Mean-field theory and entanglement in the transverse-field Ising model on two triangles that share a side

Each site has a spin ½ with Pauli matrices X, Y, Z, and a string is a product of these. Is the lowest energy of a product of single-site states also a lower bound on the lowest eigenvalue E₀?
  (a) H = 3Z₁Z₂ + 3Z₁Z₃ + 3Z₂Z₃ + 3Z₂Z₄ + 3Z₃Z₄ − 5X₁ − 4X₂ − 4X₃ − 5X₄
  (b) H = Z₁Z₂ + Z₁Z₃ + Z₂Z₃ + Z₂Z₄ + Z₃Z₄ − 4X₁ − X₂ − X₃ − 4X₄

Bounds are rounded outwards (lower ones down, upper ones up). Percentages come from the rounded numbers as printed.

(a) Such a product, with Bloch vectors (xᵢ, yᵢ, zᵢ), has the energy E = 3z₁z₂ + 3z₁z₃ + 3z₂z₃ + 3z₂z₄ + 3z₃z₄ − 5x₁ − 4x₂ − 4x₃ − 5x₄. Each vector has length at most 1, so with one Lagrange multiplier for each site,
  L = 6(x₁² + z₁²) + 5(x₂² + z₂²) + 5(x₃² + z₃²) + 6(x₄² + z₄²) ≤ 22,
and completing the squares gives
  2E + L + 221/15 = (1/5)(5x₂ − 4)² + (1/5)(5x₃ − 4)² + (1/6)(6x₁ − 5)² + (1/6)(6x₄ − 5)² + (3/2)(2z₁ + z₂ + z₃)² + (3/2)(z₂ + z₃ + 2z₄)² + 2z₂² + 2z₃².
So every product of single-site states, and every mixture of them, has E ≥ −(22 + 221/15)/2 = −551/30 ≥ −18.3667.

Now allow entanglement, and start from the state with X₁ = X₂ = X₃ = X₄ = 1. With c = cos θ and s = sin θ, U = exp(iθG/2) has U†PU = cP + i·sPG if P anticommutes with G. Apply U in turn for
  G = Y₂Z₃, c₁ = 12/13, s₁ = −5/13
  G = Y₂Z₄, c₂ = 24/25, s₂ = −7/25
  G = Z₁Y₃, c₃ = 24/25, s₃ = −7/25
Only products of the fixed strings have nonzero means in the starting state, so ⟨Z₁Z₂⟩ = ⟨Z₃Z₄⟩ = 0, ⟨Z₁Z₃⟩ = c₁s₃ = −84/325, ⟨Z₂Z₃⟩ = s₁c₂c₃ = −576/1625, ⟨Z₂Z₄⟩ = c₁s₂ = −84/325, ⟨X₁⟩ = c₃ = 24/25, ⟨X₂⟩ = c₁c₂ = 288/325, ⟨X₃⟩ = c₁c₃ = 288/325, ⟨X₄⟩ = c₂ = 24/25. This gives ⟨H⟩ = 3·(−84/325) + 3·(−576/1625) + 3·(−84/325) − 5·(24/25) − 4·(288/325) − 4·(288/325) − 5·(24/25) ≤ −19.3033. That is 5.1% deeper than the bound on products. So mean-field theory gives no lower bound, and every ground state is entangled.

On any set of mutually anticommuting strings P, Σ⟨P⟩² ≤ 1, because the operator Σ⟨P⟩P has the mean Σ⟨P⟩² and squares to that same number. These inequalities can be added with weights. The weighted sets
  2 × {Z₁Z₂, X₁}
  1 × {Z₁Z₃, X₁}
  1 × {Z₁Z₃, X₃}
  2 × {Z₂Z₃, X₂}
  2 × {Z₂Z₄, X₄}
  1 × {Z₃Z₄, X₃}
  1 × {Z₃Z₄, X₄}
add up to 2⟨Z₁Z₂⟩² + 2⟨Z₁Z₃⟩² + 2⟨Z₂Z₃⟩² + 2⟨Z₂Z₄⟩² + 2⟨Z₃Z₄⟩² + 3⟨X₁⟩² + 2⟨X₂⟩² + 2⟨X₃⟩² + 3⟨X₄⟩² ≤ 10. By Cauchy–Schwarz, with each squared coupling divided by its coefficient in that sum,
  ⟨H⟩² ≤ 10·(9/2 + 9/2 + 9/2 + 9/2 + 9/2 + 25/3 + 16/2 + 16/2 + 25/3) = 1655/3,
so all states have ⟨H⟩ ≥ −23.4876.

Hence −23.4876 ≤ E₀ ≤ −19.3033, a gap of 22% of the trial energy's depth below the spectrum's mean (at 0). Numerically (uncertified) E₀ ≈ −19.8530, so the lower bound has 87% of the slack.

(b) Here E = z₁z₂ + z₁z₃ + z₂z₃ + z₂z₄ + z₃z₄ − 4x₁ − x₂ − x₃ − 4x₄. With
  L = 4(x₁² + z₁²) + (x₂² + z₂²) + (x₃² + z₃²) + 4(x₄² + z₄²) ≤ 10,
we have
  2E + L + 10 = 4(x₁ − 1)² + (x₂ − 1)² + (x₃ − 1)² + 4(x₄ − 1)² + (1/4)(4z₁ + z₂ + z₃)² + (1/12)(3z₂ + 3z₃ + 4z₄)² + (8/3)z₄².
So every product of single-site states has E ≥ −(10 + 10)/2 = −10.

Now allow entanglement, and take these blocks side by side (unnormalized, with Z = 1 on ↑):
  |↑⟩ + |↓⟩ on site 1, with ⟨X₁⟩ = 1, ⟨Z₁⟩ = 0
  2|↑↑↑⟩ + 3|↑↑↓⟩ + 4|↑↓↑⟩ + 4|↑↓↓⟩ + 4|↓↑↑⟩ + 4|↓↑↓⟩ + 3|↓↓↑⟩ + 2|↓↓↓⟩ on sites 2, 3 and 4, with ⟨X₂⟩ = ⟨X₃⟩ = 8/9, ⟨Z₂⟩ = ⟨Z₃⟩ = 0, ⟨X₄⟩ = 44/45, ⟨Z₂Z₃⟩ = −19/45, ⟨Z₂Z₄⟩ = ⟨Z₃Z₄⟩ = −1/9
A term's mean is the product of its parts' means in the blocks. This gives ⟨H⟩ = −19/45 − 1/9 − 1/9 − 4 − 8/9 − 8/9 − 4·(44/45) = −31/3 ≤ −10.3333. That is 3.3% deeper than the bound on products, so the ground state is entangled.

The weighted sets
  2 × {Z₁Z₂, X₁}
  2 × {Z₁Z₃, X₁}
  1 × {Z₂Z₃, X₂}
  1 × {Z₂Z₃, X₃}
  2 × {Z₂Z₄, X₄}
  2 × {Z₃Z₄, X₄}
add up to 2⟨Z₁Z₂⟩² + 2⟨Z₁Z₃⟩² + 2⟨Z₂Z₃⟩² + 2⟨Z₂Z₄⟩² + 2⟨Z₃Z₄⟩² + 4⟨X₁⟩² + ⟨X₂⟩² + ⟨X₃⟩² + 4⟨X₄⟩² ≤ 10. By Cauchy–Schwarz,
  ⟨H⟩² ≤ 10·(1/2 + 1/2 + 1/2 + 1/2 + 1/2 + 16/4 + 1 + 1 + 16/4) = 125,
so all states have ⟨H⟩ ≥ −5√5 ≥ −11.1804.

Hence −11.1804 ≤ E₀ ≤ −10.3333, a gap of 8.2% of the trial energy's depth below the spectrum's mean (at 0). Numerically E₀ ≈ −10.4614, so the lower bound has 85% of the slack.